Contact forces on a line: energy bounds for AABB and AAABB with masses 1 : 1

Particles on a continuous line, at zero total momentum, have H = Σpᵢ²/2mᵢ − Σgᵢⱼ δ(xᵢ − xⱼ), with ħ = 1, masses m_A = 1 and m_B = 1, and couplings g_AA = 0, g_AB = 2 and g_BB = 1. Like particles are bosons. Bound the bottom E of the spectrum of AABB and AAABB, and test its stability.

Bounds given as decimals are rounded outwards (lower ones down, upper ones up), and decimal values of ε down. Percentages come from the printed numbers.

Pairs. If the kinetic energy is shared out as Σaᵢⱼpᵢⱼ², with pᵢⱼ conjugate to xᵢ − xⱼ, each attractive pair contributes at least −g²/4a. With μ the reduced mass, the naive a = 1/[2μ(N − 1)], for N particles, drops the pairs' overall motion, and Hall and Post's a = (mᵢ + mⱼ)/(2μΣm) does not. Their optimized version also mixes spectators' momenta into each pᵢⱼ (particles are numbered alphabetically). Percentages are gaps to the best upper bound, relative to its size.
For AABB, the attractive pairs AB and BB get a = (1/3, 1/3) and E ≥ 4 × (−3) − 3/4 = −51/4 (114%), or a = (1/2, 1/2) and E ≥ 4 × (−2) − 1/2 = −17/2 (43%). With p₁₃ = (p₁ − p₃)/2 − (4/33)p₂ and p₃₄ = (p₃ − p₄)/2, the shares can be a = (0.6474, 0.3525), rounded down, and E ≥ −6.888 (16%).
For AAABB, the attractive pairs AB and BB get a = (1/4, 1/4) and E ≥ 6 × (−4) − 1 = −25 (169%), or a = (2/5, 2/5) and E ≥ 6 × (−5/2) − 5/8 = −125/8 (68%). With p₁₄ = (p₁ − p₄)/2 − (22/147)(p₂ + p₃) − (5/98)p₅ and p₄₅ = (p₄ − p₅)/2, the shares can be a = (0.5923, 0.2835), rounded down, and E ≥ −11.012 (18%).

Orderings. Cut space into the orderings of the particles, and split each contact's g into shares y and y′ for the two orderings that meet there. In one ordering, give the particles numbers u that step up by y from left to right. Completing the squares |∂ᵢΨ + 2mᵢuᵢΨ|², with Σmu shifted to 0, absorbs those shares and leaves the energy ε = −2[Σmu² − (Σmu)²/Σm], so E ≥ min ε. One choice is y = g/2. Another is Barta's, 2mᵢuᵢ = −∂ᵢ ln ψ for ψ = exp(−Σκᵢⱼ|xᵢ − xⱼ|) with κ = μg, and then ε is ψ's local energy. Mirror images are counted together.
For AABB, κ = 0 (AA), 1 (AB) and 1/2 (BB).
ordering | ε for y = g/2 | 2mu from ψ | its ε
AABB | −27/8 | −2, −2, 3/2, 5/2 | −33/4
ABAB | −10 | −2, −1/2, 0, 5/2 | −21/4
ABBA | −13/2 | −2, −1/2, 1/2, 2 | −17/4
BAAB | −4 | −5/2, 0, 0, 5/2 | −25/4
Halving is limited by ABAB, where u = (0, 1, 2, 3) and E ≥ −2[14 − 6²/4] = −10 (68%). Barta's choice is limited by AABB, and gives E ≥ −33/4 (39%).
For AAABB, κ = 0 (AA), 1 (AB) and 1/2 (BB).
ordering | ε for y = g/2 | 2mu from ψ | its ε
AAABB | −4 | −2, −2, −2, 5/2, 7/2 | −61/4
AABAB | −68/5 | −2, −2, 1/2, 0, 7/2 | −41/4
AABBA | −9 | −2, −2, 1/2, 3/2, 2 | −29/4
ABAAB | −52/5 | −2, −3/2, 0, 0, 7/2 | −37/4
ABABA | −20 | −2, −3/2, 0, 3/2, 2 | −25/4
BAAAB | −4 | −7/2, 0, 0, 0, 7/2 | −49/4
Halving is limited by ABABA, where u = (0, 1, 2, 3, 4) and E ≥ −2[30 − 10²/5] = −20 (115%). Barta's choice is limited by AAABB, and gives E ≥ −61/4 (64%).

Best shares. Maximizing min ε, with y + y′ ≥ g at each contact, is a convex problem, whose solution is rounded here. The last column compares its multipliers with the orderings' probabilities in the best one-term trial state, each rounded so that they add up to 1. For AABB:
ordering | y | ε | probability
AABB | 0, 1.446, 0.5 | −6.003 | 0.304 / 0.266
ABAB | 0.775, 0.554, 1.051 | −6.010 | 0.351 / 0.365
ABBA | 0.949, 0.5, 0.949 | −6.001 | 0.184 / 0.209
BAAB | 1.225, 0, 1.225 | −6.003 | 0.161 / 0.160
So E ≥ −6.010, and with six decimals in y, E ≥ −6.005 (0.84%, 0.06 s).
For AAABB:
ordering | y | ε | probability
AAABB | 0, 0, 1.71, 0.5 | −9.470 | 0.166 / 0.127
AABAB | 0, 1.05, 0.29, 1.27 | −9.421 | 0.199 / 0.185
AABBA | 0, 1.24, 0.5, 0.73 | −9.452 | 0.233 / 0.265
ABAAB | 0.46, 0.95, 0, 1.42 | −9.461 | 0.201 / 0.205
ABABA | 0.58, 0.76, 0.76, 0.58 | −9.493 | 0.121 / 0.147
BAAAB | 1.54, 0, 0, 1.54 | −9.487 | 0.080 / 0.071
So E ≥ −9.493, and with six decimals in y, E ≥ −9.458 (1.7%, 0.04 s).

Upper bounds. The state exp(−Σ c × gap between neighbours) is continuous if each rate c depends only on the two groups that the gap separates, and an ordering then has weight Π1/c, as does its mirror image.
For AABB, ψ has c = 2 (A|ABB), 5/2 (B|AAB), 4 (AA|BB) and 5/2 (AB|AB), and the weighted mean of its ε gives E ≤ −5.872. Rates (2.1, 2.4, 3.7, 2.7) give −5.929, and a sum of six such terms gives −5.955 (2.4 s).
For AAABB, ψ has c = 2 (A|AABB), 7/2 (B|AAAB), 4 (AA|ABB), 7/2 (AB|AAB) and 6 (BB|AAA), and the weighted mean of its ε gives E ≤ −9.074. Rates (2.3, 3.3, 4.1, 3.7, 5.4) give −9.262, and a sum of six such terms gives −9.300 (8.0 s).

Result. The same method bounds the fragments, whose energies are the break-up thresholds. For AABB, −6.005 ≤ E ≤ −5.955. The thresholds obey E(ABB) ≥ −2.873, E(AAB) ≥ −2.144, E(AB) + E(AB) ≥ −2.000 and E(BB) + E(AA) ≥ −0.250, so AABB is stable by at least 3.0. For AAABB, −9.458 ≤ E ≤ −9.300. The thresholds obey E(AABB) ≥ −6.005, E(AAAB) ≥ −3.375, E(AAB) + E(AB) ≥ −3.144 and E(ABB) + E(AA) ≥ −2.873, and the rest are no lower than the last, so AAABB is stable by at least 3.2.